Six strictly correlated electrons in a harmonic wire

On a continuous line, ρ is the density of oscillator levels of unit length, occupied by 2 in n = 0, 1 in n = 1, 1 in n = 2, 1 in n = 3 and 1 in n = 4. Pairs at distance d repel with w = 1/d. V is the least mean repulsion of any plan, a joint distribution of the six positions with density ρ.

Bounds on the repulsion are rounded outwards (lower ones down, upper ones up). Gaps come from the printed numbers.

Let N(x) be the mean number to the left of x. For falling, convex w, Seidl's plan is optimal (Colombo, De Pascale and Di Marino): draw t uniformly from (0, 1), and put the electrons where N(x) = t, t + 1, t + 2, t + 3, t + 4 and t + 5. It keeps the count in every interval as steady as whole numbers allow. Here the electrons' territories meet at x = −1.57, −0.68, 0.00, 0.68 and 1.57.

To bound its energy, cut t into K equal slices. Since w is convex, a pair's mean repulsion in a slice is at least w at its mean distance (Jensen), and at most the chord of w there, drawn across all distances that the positions' ranges allow (w at the least, if they are unbounded). For K = 5, with the chords from unrounded positions:
t | ranges of the positions | mean positions | repulsion ≥ | ≤
0 to 0.2 | −∞ to −2.59, −1.57 to −1.35, −0.68 to −0.53, 0.00 to 0.12, 0.68 to 0.83, 1.57 to 1.81 | −2.884, −1.459, −0.602, 0.062, 0.753, 1.689 | 10.37 | 11.12
0.2 to 0.4 | −2.59 to −2.28, −1.35 to −1.16, −0.53 to −0.39, 0.12 to 0.25, 0.83 to 0.99, 1.81 to 2.04 | −2.426, −1.253, −0.456, 0.187, 0.910, 1.926 | 10.64 | 10.96
0.4 to 0.6 | −2.28 to −2.04, −1.16 to −0.99, −0.39 to −0.25, 0.25 to 0.39, 0.99 to 1.16, 2.04 to 2.28 | −2.1619, −1.0736, −0.3179, 0.3179, 1.0736, 2.1619 | 10.70 | 11.00
0.6 to 0.8 | −2.04 to −1.81, −0.99 to −0.83, −0.25 to −0.12, 0.39 to 0.53, 1.16 to 1.35, 2.28 to 2.59 | −1.926, −0.910, −0.187, 0.456, 1.253, 2.426 | 10.64 | 10.96
0.8 to 1 | −1.81 to −1.57, −0.83 to −0.68, −0.12 to 0.00, 0.53 to 0.68, 1.35 to 1.57, 2.59 to ∞ | −1.689, −0.753, −0.062, 0.602, 1.459, 2.884 | 10.37 | 11.12

Averaging over the slices, with the last upper bound standing for V in gap/V:
K | V ≥ | V ≤ | gap/V | time
1 | 10.4 | no bound | – | 0.04 s
2 | 10.5 | 13.9 | 32% | 0.06 s
5 | 10.544 | 11.032 | 4.6% | 0.1 s
20 | 10.558 | 10.598 | 0.38% | 0.5 s
100 | 10.5598 | 10.5630 | 0.030% | 3 s
500 | 10.55998 | 10.56034 | 0.0034% | 13 s

The dual certificate is the Kantorovich potential u, whose slope at x is the leftward force from the other electrons when one is at x. With u(−∞) = 0, uncertified and from unrounded positions:
x | ρ | N(x) | the others | u′ | u
−3 | 0.20 | 0.053 | −1.5, −0.6, 0.0, 0.7, 1.6 | 0.86 | 1.95
−2.5 | 0.61 | 0.249 | −1.3, −0.5, 0.2, 0.9, 1.9 | 1.23 | 2.47
−2 | 0.86 | 0.637 | −1.0, −0.2, 0.4, 1.2, 2.3 | 1.57 | 3.16
−1.5 | 0.89 | 1.062 | −3.0, −0.6, 0.0, 0.7, 1.6 | 1.58 | 4.04
−1 | 1.2 | 1.587 | −2.1, −0.3, 0.4, 1.1, 2.3 | 1.77 | 4.86
−0.5 | 1.4 | 2.238 | −2.5, −1.3, 0.1, 0.9, 1.9 | 1.34 | 5.69
0.5 | 1.4 | 3.762 | −1.9, −0.9, −0.1, 1.3, 2.5 | −1.34 | 5.69
1 | 1.2 | 4.413 | −2.3, −1.1, −0.4, 0.3, 2.1 | −1.77 | 4.86
1.5 | 0.89 | 4.938 | −1.6, −0.7, 0.0, 0.6, 3.0 | −1.58 | 4.04
2 | 0.86 | 5.363 | −2.3, −1.2, −0.4, 0.2, 1.0 | −1.57 | 3.16
2.5 | 0.61 | 5.751 | −1.9, −0.9, −0.2, 0.5, 1.3 | −1.23 | 2.47
3 | 0.20 | 5.947 | −1.6, −0.7, 0.0, 0.6, 1.5 | −0.86 | 1.95